A renormalized lower bound for a spin-½ chain with XZ, ZX, YY and X terms

Each site n ∈ ℤ has a spin ½, with Pauli matrices Xₙ, Yₙ, Zₙ, and

H = Σₙ [XₙZₙ₊₁ + ZₙXₙ₊₁ + 1.5 YₙYₙ₊₁ − Xₙ].

Bound the ground-state energy per site, e, by consistent marginals that a matrix-product tensor compresses.

Bounds are rounded outwards (lower ones down, upper ones up). Gaps come from the printed numbers.

Take the matrix-product state with A(↑) = [[16, 11], [11, −9]] and A(↓) = [[30, −6], [−6, −19]]. On the entries 11, 12, 22 of a symmetric M, its transfer map M → ΣAMAᵀ is [[1156, −8, 157], [−4, −557, 15], [157, 30, 442]], with leading eigenvalue 1189.00. Contracting with the fixed point [[0.826, −0.0004], [−0.0004, 0.174]] (shown rounded) on both sides gives ⟨XₙZₙ₊₁⟩ = −0.3116, ⟨ZₙXₙ₊₁⟩ = −0.3116, ⟨YₙYₙ₊₁⟩ = −0.3138 and ⟨Xₙ⟩ = 0.7404, so e ≤ −1.8343. Bond dimension χ = 32 gives e ≤ −1.835641. The best product state found has −1.800000, which puts the correlation energy at about 0.035641. Gaps to −1.835641, in brackets below, are fractions of that.

Minimizing the energy over density matrices of a window whose left and right marginals agree gives e ≥ −1.940 on 2 sites (293%), −1.886 on 3 (141%), −1.865 on 4 (82%), −1.854 on 5 (52%), −1.848 on 6 (35%) and −1.8435 on 7 (22%), the last in 2 s.

Beyond six sites, keep only ω = (1⊗W⊗1)ρ(1⊗W⊗1)ᵀ, of side 4χ², where W sends the inner spins to the product of their matrices: ↑↑ → [[377, 77], [77, 202]], ↑↓ → [[414, −305], [384, 105]], ↓↑ → [[414, 384], [−305, 105]], ↓↓ → [[936, −66], [−66, 397]], and so on. If R and L multiply in one more spin's matrix on the right and on the left, the next length's ω′ ⪰ 0 has tr_right ω′ = (1⊗R)ω(1⊗R)ᵀ and tr_left ω′ = (L⊗1)ω(L⊗1)ᵀ. The true state meets all these conditions whatever the tensor, so each entry below is a lower bound on e. A column ends when it stalls, closes the gap or reaches a preset length.

sites | side of ρ | the tensor above | a χ = 3 tensor with energy −1.83549 | a χ = 4 tensor with energy −1.835618
8 | 256 | −1.8416 (17%), 0.2 s | −1.8416 (17%), 0.6 s | −1.8416 (17%), 2 s
12 | 4096 | −1.8376 (5.5%), 0.3 s | −1.8375 (5.2%), 2 s | −1.8375 (5.2%), 9 s
16 | 65536 | −1.83640 (2.1%), 0.5 s | −1.83635 (2.0%), 3 s | −1.83634 (2.0%), 17 s
24 | 2²⁴ | −1.83590 (0.73%), 0.7 s | −1.83580 (0.45%), 3 s | −1.83578 (0.39%), 34 s
32 | 2³² | −1.83584 (0.56%), 1 s | −1.835715 (0.21%), 5 s | not run

Compression leaves a gap of 0.000074 at best in this table, 106 times smaller than the 0.007859 of seven full sites. A random χ = 2 tensor gives −1.8444 (25%) on 12 sites. Altogether −1.835715 ≤ e ≤ −1.835641. The lower bound comes from the table's entry for 32 sites and χ = 3, and the upper from the state with χ = 32, by separate certificates that are not printed.

uncertified mean | optimum on 32 sites, χ = 3 | a trial state of large χ
XₙZₙ₊₁ | −0.2992 | −0.2999
ZₙXₙ₊₁ | −0.2991 | −0.2999
YₙYₙ₊₁ | −0.3391 | −0.3375
Xₙ | 0.7287 | 0.7296